Three qubits on a chain with Heisenberg exchange, and one mode with anisotropic coupling

With Pauli matrices X, Y, Z and an untruncated oscillator a, in units of a's quantum,
H = 0.5(Z₁ + Z₂ + Z₃) − 0.5(X₁X₂ + Y₁Y₂ + Z₁Z₂ + X₂X₃ + Y₂Y₃ + Z₂Z₃) + a†a + [(0.8X₂ − 0.4iY₂)a† + h.c.].
Bound the ground energy E from below, by sums of squares and by constraints on the ground state's moments.

Bounds are rounded outwards (lower ones down, upper ones up). Gaps and percentages come from the printed numbers, unless stated otherwise.

H is real and commutes with Z₁Z₂Z₃(−1)^(a†a) and the relabelling (3 → 1, 1 → 3). A Ritz state with up to 8 quanta gives E ≤ −2.58903415, which is S ≈ 0.0890 below the uncoupled level at −2.500. Dropping the square A†A with A = 0.8X₂ − 0.4iY₂ + a leaves −0.8 + 0.5(Z₁ + Z₃) − 0.14Z₂ − 0.5(X₁X₂ + Y₁Y₂ + Z₁Z₂ + X₂X₃ + Y₂Y₃ + Z₂Z₃), so E ≥ −2.6600, a gap of 0.80 S.

Any other squares A†A may be dropped too, if what remains acts on the qubits alone. Letting A combine a, a† and qubit operators of the same symmetry gives −2.5932, closing 94% of that gap. Further terms in A, the best pair first, with the runners-up in brackets:
Z₁Z₂Z₃a and Z₁Z₂Z₃a†: −2.5902, 98% closed (in their place, the pair with Z₂a would reach about −2.5906 and that with Y₁Z₂Y₃a −2.5922).

Pruned and rounded, such a certificate is H = R + Σ Qᵢⱼvᵢ†vⱼ, with Q positive semidefinite and given by its lower triangle:
v = (X₂, iY₂, X₁Z₂Z₃ + Z₁Z₂X₃, i(Y₁Z₂Z₃ + Z₁Z₂Y₃), a, a†),
Q = [0.749; −0.566, 0.447; −0.033, 0.038, 0.011; 0.04, −0.037, −0.007, 0.006; 0.723, −0.478, 0.017, 0.011, 0.97; 0.077, −0.078, −0.017, 0.011, 0, 0.03].
Expanding reproduces H's terms with oscillators, here up to adjoints and relabelling:
X₂a: 0.723 + 0.077 = 0.8
iY₂a: 0.478 − 0.078 = 0.4
a†a: 0.97 + 0.03 = 1
X₁Z₂Z₃a: 0.017 − 0.017 = 0
iY₁Z₂Z₃a: −0.011 + 0.011 = 0
What remains is R = −1.26 + 0.486(Z₁ + Z₃) − 0.632Z₂ − 0.5(X₁X₂ + Y₁Y₂ + Z₁Z₂ + X₂X₃ + Y₂Y₃ + Z₂Z₃) − 0.012X₁X₃ − 0.022Y₁Y₃ − 0.076(X₁X₂Z₃ + Z₁X₂X₃) − 0.08(Y₁Y₂Z₃ + Z₁Y₂Y₃), whose lowest eigenvalue gives E ≥ −2.604. This short version closes 79% of the first gap.

Allowing every A that is linear in the oscillator is the same as minimizing ⟨H⟩ over moments of degree 2 with all ⟨A†A⟩ ≥ 0, and gives −2.58960. An eigenstate also has ⟨[H, O]⟩ = 0, which that optimum violates. Of the most violated cases, these four gain most, with shares from unrounded bounds:
[H, X₁Z₂a] = 0.4X₁X₂ − 0.8iX₁Y₂ − i(Y₁a − Y₂a) − X₁Z₂a + iY₁Z₂a − i(X₁X₂Y₃a − X₁Y₂X₃a) − 0.8(X₁X₂a² − X₁X₂a†a) − 1.6i(X₁Y₂a² + X₁Y₂a†a) has the mean −0.012. Imposed alone, it closes 19% of what is left.
[H, X₁Z₂Z₃a] = 0.4X₁X₂Z₃ − 0.8iX₁Y₂Z₃ − i(Y₁Z₃a − Y₂Z₃a) − X₁Z₂Z₃a + iY₁Z₂Z₃a − 0.8(X₁X₂Z₃a² − X₁X₂Z₃a†a) − 1.6i(X₁Y₂Z₃a² + X₁Y₂Z₃a†a) has the mean 0.011. Imposed alone, it closes 18% of what is left.
[H, Z₁X₂Z₃a] = −0.8Z₁Z₃ − 0.4Z₁Z₂Z₃ − i(Z₁Y₂a − Y₁Z₃a − Z₁Y₃a + Y₂Z₃a) − Z₁X₂Z₃a + iZ₁Y₂Z₃a + 0.8(Z₁Z₂Z₃a² − Z₁Z₂Z₃a†a) has the mean 0.012. Imposed alone, it closes 13% of what is left.
[H, X₁Z₃a] = −0.8X₁X₂Z₃ + 0.4iX₁Y₂Z₃ − X₁Z₃a + iY₁Z₃a + i(X₁X₂Y₃a − X₁Y₂X₃a − Y₁Z₂Z₃a + Z₁Y₂Z₃a) has the mean 0.0080. Imposed alone, it closes 13% of what is left.
A ground state has ⟨O†[H, O]⟩ ≥ 0 as well, since O cannot lower its energy. One case limits the fourth moment:
O = a²: ⟨1.6X₂a†²a − 0.8iY₂a†²a + 2a†²a²⟩ ≤ 0.

In the table O runs over the products whose commutator fits the degree, and ⟨Oᵢ†[H, Oⱼ]⟩ is a positive matrix. A row keeps the bound from a subset of its constraints if that came out higher.
constraints | moments | lower bound | gap/S | time
degree 2: squares | 67 | −2.58960 | 0.0064 | 20 ms
and [H, O] | 67 | −2.589057 | 2.6e-4 | 30 ms
and O†[H, O] | 67 | −2.589047* | 1.4e-4 | 0.2 s
degree 4: squares alone | 161 | −2.58960 | 0.0064 | 0.1 s
and O†[H, O] for O = a² | 161 | −2.5890398 | 6.3e-5 | 0.1 s
and [H, O] | 161 | −2.58903435 | 2.2e-6 | 0.1 s
and O†[H, O] | 161 | −2.58903435* | 2.2e-6 | 2 s
*Proved, but the solver was too inaccurate to tell whether these constraints give more.
Squares of degree 4 alone gain nothing, as their quartic terms cannot cancel. The solver's residuals are bounded with the ground state's ‖aᵏψ‖ ≤ 1.2ᵏ, which follows from taking those powers for O. Maximizing ⟨H⟩ under the last row's constraints gives E ≤ −2.589008 with no trial state.

With ⟨H⟩ held below the Ritz bound, the sixth row encloses these moments of the equal mixture of ground states:
moment | first row's optimum (uncertified) | proved
⟨Z₁⟩ | −0.980 | [−0.9797, −0.9796]
⟨Z₂⟩ | −0.900 | [−0.9009, −0.9008]
⟨X₁X₂⟩ | 0.125 | [0.1232, 0.1233]
⟨Y₁Y₂⟩ | −0.047 | [−0.0442, −0.0441]
⟨Z₁Z₂⟩ | 0.887 | [0.8882, 0.8883]
⟨X₂a⟩ | −0.284 | [−0.2793, −0.2792]
⟨iY₂a⟩ | 0.152 | [0.1516, 0.1517]
⟨a²⟩ | 0.288 | [0.2840, 0.2841]
⟨a†a⟩ | 0.138 | [0.1338, 0.1340]